A lower bound worked in full for HAsN, (3e, 3o)

The model geometry is Cs, with these bond lengths in Å: As–N 1.70; As–H 1.55. Angle: H–As–N 96°. H is the Coulomb Hamiltonian of 3 electrons in the 3 natural orbitals of a ²A′ CASSCF/cc-pVDZ solution, with 19 inner orbitals (15 a′, 4 a″) kept full.

Orbitals (Cs labels; main atomic weights):
1 (a″): π(As–N); N 2p 52%, As 4p 47%
2 (a′): N 2p
3 (a″): π*(As–N); As 4p 53%, N 2p 47%

With E_pq = Σ_σ a†_pσ a_qσ, and leaving out the constant energy of the nuclei and inner orbitals, H = Σ h_pq E_pq + ½ Σ (pq|rs)(E_pq E_rs − δ_qr E_ps). The integrals below, rounded to whole millihartrees (mEh), define this finite model, whose lower bounds say nothing about the continuum. Those not related to them by permutation symmetry are zero.
h₁₁ = −1253, h₂₂ = −1359, h₃₃ = −1037, h₁₃ = −248
(11|11) = 421, (22|22) = 642, (33|33) = 421, (11|22) = 442, (11|33) = 412, (22|33) = 438
(12|12) = 18, (13|13) = 142, (23|23) = 17
(11|13) = 83, (12|23) = 16, (13|22) = 171, (13|33) = 77

Enclose its lowest doublet energy E by a trial state and a certificate short enough to check.

Energy bounds are rounded outwards (lower ones down, upper ones up), and floors on eigenvalues and the certificate's constant are rounded down. Gaps come from the printed energies.

The determinant Φ with occupations |210⟩ has E₀ = 2h₁₁ + h₂₂ + (11|11) + 2(11|22) − (12|12) = −2578. These orthogonal functions have its spin:
E₃₁²Φ/2, with coupling to Φ (13|13) = 142, lies −2h₁₁ + 2h₃₃ − (11|11) + (33|33) − 2(11|22) + 2(22|33) + (12|12) − (23|23) = 425 above it
E₃₂E₂₁Φ, with squared norm 2 and coupling to Φ h₁₃ + (11|13) + (12|23) + (13|22) = 22
On Φ and these, H − E₀ has the lower triangle [0; 142, 425; 22, −32, 316]. The coefficients 1, −0.31, −0.08 give E ≤ −2578 − 50.2823/1.1089 ≤ −2623.34. Full CI, which is numerically exact, gives E ≤ −2625.245, so the correlation energy E₀ − E is 47.245 mEh.

On 3 electrons, H is a sum over pairs of K = (h + h′)/2 + v, where h and h′ act on the pair's two electrons and v is their repulsion. A doublet has on average 1.5 singlet and 1.5 triplet pairs. Each costs at least K's lowest eigenvalue for its spin (the D condition). The normalized pair 11 has 2×(−1253)/2 + 421 = −832.0, and 12 has (−1253 − 1359)/2 + 442 ± 18. Here are K's blocks, as rounded lower triangles, each with a floor on its eigenvalues that was proved by exact elimination.
Singlet 11, 13, 22, 33: [−832.0; −58.0, −591.0; 18.0, 22.6, −717.0; 142.0, −66.5, 17.0, −616.0] ≥ −904.8
Singlet 12, 23: [−846.0; 63.0, −743.0] ≥ −875.9
Triplet 12, 23: [−882.0; −31.0, −777.0] ≥ −890.5
Triplet 13: −875.0
So E ≥ −1.5×904.8 − 1.5×890.5 ≥ −2693.0, a gap of 143% of the correlation energy.

Holes give the Q condition. The full shell has the Fock elements F₁₁ = −1253 + 421 + 2×442 − 18 + 2×412 − 142 = 716, F₂₂ = −1359 + 642 + 2×442 − 18 + 2×438 − 17 = 1008, F₃₃ = −1037 + 421 + 2×412 − 142 + 2×438 − 17 = 925 and F₁₃ = 238, and the energy tr(h + F) = −1000. Its 3 holes have −F for h and the same repulsion, and form 1.5 singlet and 1.5 triplet pairs.
Singlet 11, 13, 22, 33: [−295.0; −50.9, −266.5; 18.0, 22.6, −366.0; 142.0, −59.4, 17.0, −504.0] ≥ −579.3
Singlet 12, 23: [−402.0; 68.0, −511.5] ≥ −544.1
Triplet 12, 23: [−438.0; −36.0, −545.5] ≥ −556.5
Triplet 13: −550.5
So E ≥ −1000 − 1.5×579.3 − 1.5×556.5 = −2703.7, a gap of 166%.

Subtracting squares first does better. Let γ_pq = ⟨E_pq⟩ and Γ_pq,rs = Σ_στ ⟨a†_pσ a†_qτ a_sτ a_rσ⟩ = Γ_qp,sr = Γ_rs,pq in a real state, so that ⟨H⟩ = Σ h_pq γ_pq + ½ Σ (pr|qs) Γ_pq,rs. ‖B‖² is ⟨B†B⟩ summed over any spin components, P†_pq = a†_p↑a†_q↓ + a†_q↑a†_p↓ (one term if p = q), and σ_pq = a†_p σ a_q with Pauli's matrices.
s₁ = ‖P†₁₃ − 0.65P†₁₁ − 0.22P†₃₃‖² = 2.4709 − 1.4225γ₁₁ − 1.0484γ₃₃ + 1.74γ₁₃ + 0.21125Γ₁₁,₁₁ + Γ₁₃,₁₃ + Γ₁₃,₃₁ + 0.0242Γ₃₃,₃₃ − 1.3Γ₁₁,₁₃ + 0.143Γ₁₁,₃₃ − 0.44Γ₁₃,₃₃
s₂ = ‖σ₁₃ − 0.3σ₃₁ − 0.18σ₂₂‖² = 0.27γ₁₁ + 0.0972γ₂₂ + 3γ₃₃ − 2.18Γ₁₃,₁₃ − 1.09Γ₁₃,₃₁ − 0.0972Γ₂₂,₂₂ + 1.8Γ₁₁,₃₃ + 0.504Γ₁₂,₂₃ + 0.252Γ₁₂,₃₂
s₃ = ‖P†₂₂ + 0.25P†₁₁ + 0.09P†₃₃‖² = 1.0706 − 0.0625γ₁₁ − γ₂₂ − 0.0081γ₃₃ + 0.03125Γ₁₁,₁₁ + 0.5Γ₂₂,₂₂ + 0.00405Γ₃₃,₃₃ + 0.25Γ₁₁,₂₂ + 0.0225Γ₁₁,₃₃ + 0.09Γ₂₂,₃₃

In ⟨H⟩ − 90.1s₁ − 61.2s₂ − 55.1s₃, these coefficients change:
constant: −2.4709×90.1 − 1.0706×55.1 ≥ −281.62
γ₁₁: −1253 + 1.4225×90.1 − 0.27×61.2 + 0.0625×55.1 ≈ −1137.91
γ₂₂: −1359 − 0.0972×61.2 + 55.1 ≈ −1309.85
γ₃₃: −1037 + 1.0484×90.1 − 3×61.2 + 0.0081×55.1 ≈ −1125.69
γ₁₃: −496 − 1.74×90.1 ≈ −652.77
Γ₁₁,₁₁: 210.5 − 0.21125×90.1 − 0.03125×55.1 ≈ 189.74
Γ₁₃,₁₃: 412 − 90.1 + 2.18×61.2 ≈ 455.32
Γ₁₃,₃₁: 142 − 90.1 + 1.09×61.2 ≈ 118.61
Γ₂₂,₂₂: 321 + 0.0972×61.2 − 0.5×55.1 ≈ 299.4
Γ₃₃,₃₃: 210.5 − 0.0242×90.1 − 0.00405×55.1 ≈ 208.1
Γ₁₁,₁₃: 166 + 1.3×90.1 = 283.13
Γ₁₁,₂₂: 18 − 0.25×55.1 ≈ 4.23
Γ₁₁,₃₃: 142 − 0.143×90.1 − 1.8×61.2 − 0.0225×55.1 ≈ 17.72
Γ₁₂,₂₃: 32 − 0.504×61.2 ≈ 1.16
Γ₁₂,₃₂: 342 − 0.252×61.2 ≈ 326.58
Γ₁₃,₃₃: 154 + 0.44×90.1 ≈ 193.64
Γ₂₂,₃₃: 17 − 0.09×55.1 ≈ 12.04
Sharing each, unrounded, among its equal moments gives new integrals, and a new K.
Singlet 11, 13, 22, 33: [−758.42; −30.59, −557.88; 4.23, 22.63, −711.05; 17.72, −93.86, 12.04, −709.50] ≥ −764.20
Singlet 12, 23: [−763.88; 0.67, −762.77] ≥ −764.20
Triplet 12, 23: [−799.88; 0.48, −796.77] ≥ −799.96
Triplet 13: at least −795.10
So E ≥ −281.62 − 1.5×764.20 − 1.5×799.96 = −2627.86, a gap of 5.5%, and with the short trial state −2627.86 ≤ E ≤ −2623.34.

What each square buys, with the weights optimized afresh each time:
square | E ≥ with those up to it | E ≥ with all but it
s₁ | −2656.6 | −2682.3
s₂ | −2641.2 | −2656.6
s₃ | −2627.9 | −2641.2

A semidefinite program over all squares of aa, a†a† and a†a (DQG) certifies −2627.142 (a gap of 4.0%, in 0.01 s). Adding T1 and T2′, the sums of two squares of cubic operators whose three-electron terms cancel, gives −2625.246 (exact but for rounding).